Barta's bound for the XXZ model on a 16-site fragment of the honeycomb lattice

For 16 spins 1/2, H = Σ (SᵢˣSⱼˣ + SᵢʸSⱼʸ + 0.5 SᵢᶻSⱼᶻ) over 17 bonds: 1–3, 2–3, 2–5, 3–6, 4–7, 5–8, 6–7, 6–9, 8–9, 8–11, 9–12, 10–11, 10–13, 11–14, 12–15, 14–15, 14–16. Bound the lowest energy E with total Sᶻ = 0, and the step from E to the lowest energy with Sᶻ = 1.

Bounds are rounded outwards (lower ones down, upper ones up) unless marked “about”, and the stars' minima are rounded down. Errors and the step's range come from the printed bounds.

Rotating the sublattice {1,2,4,6,8,10,12,14} by π about z (Marshall) makes every exchange element −1/2, so E ≥ min Hψ/ψ for any ψ > 0 on the 12,870 configurations with 8 spins down. If a counts antiparallel bonds, ψ = 1 has Hψ/ψ = 2.125 − 0.75a. As a is at most 17 and averages 17×2×8×8/(16×15) = 136/15, −10.625 ≤ E ≤ −4.675.

Take ψ = tᵃ with t = 1.28. Exchanging an antiparallel bond's spins adds −½t^(the change in a) to the diagonal energy. The worst configuration at each a:
a | configurations | down spins of the worst | Hψ/ψ
17 | 2 | {1,2,4,6,8,10,12,14} | −2.125 − ½(2t⁻¹ + 4t⁻² + 6t⁻³ + 5t⁻⁴) ≥ −6.489
16 | 4 | {1,2,6,7,8,10,12,14} | −1.875 − ½(t + t⁻¹ + 6t⁻² + 5t⁻³ + 3t⁻⁴) ≥ −6.488
15 | 22 | {3,4,5,6,8,10,12,14} | −1.625 − ½(2 + 4t⁻¹ + 5t⁻² + 3t⁻³ + t⁻⁴) ≥ −6.615
14 | 130 | {3,4,5,6,11,12,13,14} | −1.375 − ½(4 + 8t⁻¹ + 2t⁻²) ≥ −7.111
13 | 402 | {3,4,5,6,10,11,12,14} | −1.125 − ½(t² + t + 3 + 6t⁻¹ + 2t⁻²) ≥ −7.039
12 | 858 | {2,3,4,9,11,12,13,14} | −0.875 − ½(t² + t + 7 + 3t⁻¹) ≥ −7.007
11 | 1638 | {2,3,4,6,10,11,12,14} | −0.625 − ½(t⁴ + 2t² + t + 2 + 4t⁻¹ + t⁻²) ≥ −7.114
10 | 2288 | {2,3,6,7,10,11,12,14} | −0.375 − ½(t⁴ + 3t² + 2t + 1 + 2t⁻¹ + t⁻²) ≥ −7.042
9 | 2490 | {2,3,4,6,10,11,14,15} | −0.125 − ½(t⁴ + 5t² + t + 2t⁻¹) ≥ −6.985
8 | 2174 | {2,3,6,7,10,11,14,15} | 0.125 − ½(2t⁴ + 4t² + 2t) ≥ −7.117
7 | 1582 | {1,4,5,7,8,11,14,15} | 0.375 − ½(t⁴ + 2t³ + 4t²) ≥ −6.342
6 | 862 | {2,4,5,7,10,12,13,15} | 0.625 − ½(6t³) ≥ −5.667
5 | 322 | {1,3,6,8,9,10,11,13} | 0.875 − ½(t⁴ + 4t³) ≥ −4.662
4 | 74 | {2,4,5,7,8,10,11,13} | 1.125 − ½(2t⁴ + 2t³) ≥ −3.657
3 | 22 | {1,2,3,5,8,10,11,13} | 1.375 − ½(3t⁴) ≥ −2.652
So E ≥ −7.117. Raising t worsens the row a = 8, and lowering it a = 14. Numerically, those values of a hold 1.3% and 14% of the true state's weight.

For comparison, a star of d bonds with Sᶻ = m has its lowest level at −Δ/4 − ½√((d+1)²/4 + (Δ² − 1)m²) if |m| ≤ (d − 1)/2, where Δ = 0.5 is the zz coupling. Its polarized states, at Δd/4, lie higher. H is the sum of the stars of 1, 2 and 3 bonds around {1,2,4,6,8,10,12,14}, with the minima −0.125 − 2/4, −0.125 − ½√(1.5² − 0.75×0.5²) and −0.125 − 4/4, so E ≥ −2×0.625 − 3×0.844 − 3×1.125 = −7.157.

The eigenvector certifies −6.11660 ≤ E ≤ −6.11659. Barta's and Rayleigh's bounds, each optimized, with parameters counted after symmetry and errors relative to that upper end:
  tᵃ (1 parameter): −7.112 (16%) and −5.781 (5.5%)
  a factor per bond (9 parameters, 0.2 s): −6.711 (9.7%) and −5.983 (2.2%)
  + pairs at distance 2 (21 parameters, 0.5 s): −6.545 (7.0%) and −6.067 (0.81%)
  + all pairs (56 parameters, 1 s): −6.302 (3.0%) and −6.100 (0.27%)
Rayleigh's best t is about 1.423, and at its unrounded value Barta's bound is about −9.5.

With 7 spins down, such functions give [−6.198, −5.978]. So by them alone the step lies between −6.198 + 6.1 = −0.098 and −5.978 + 6.302 = 0.324, which doesn't even show its sign. That sector's eigenvector certifies [−5.99063, −5.99062], and the two eigenvectors narrow the difference to [0.12596, 0.12598].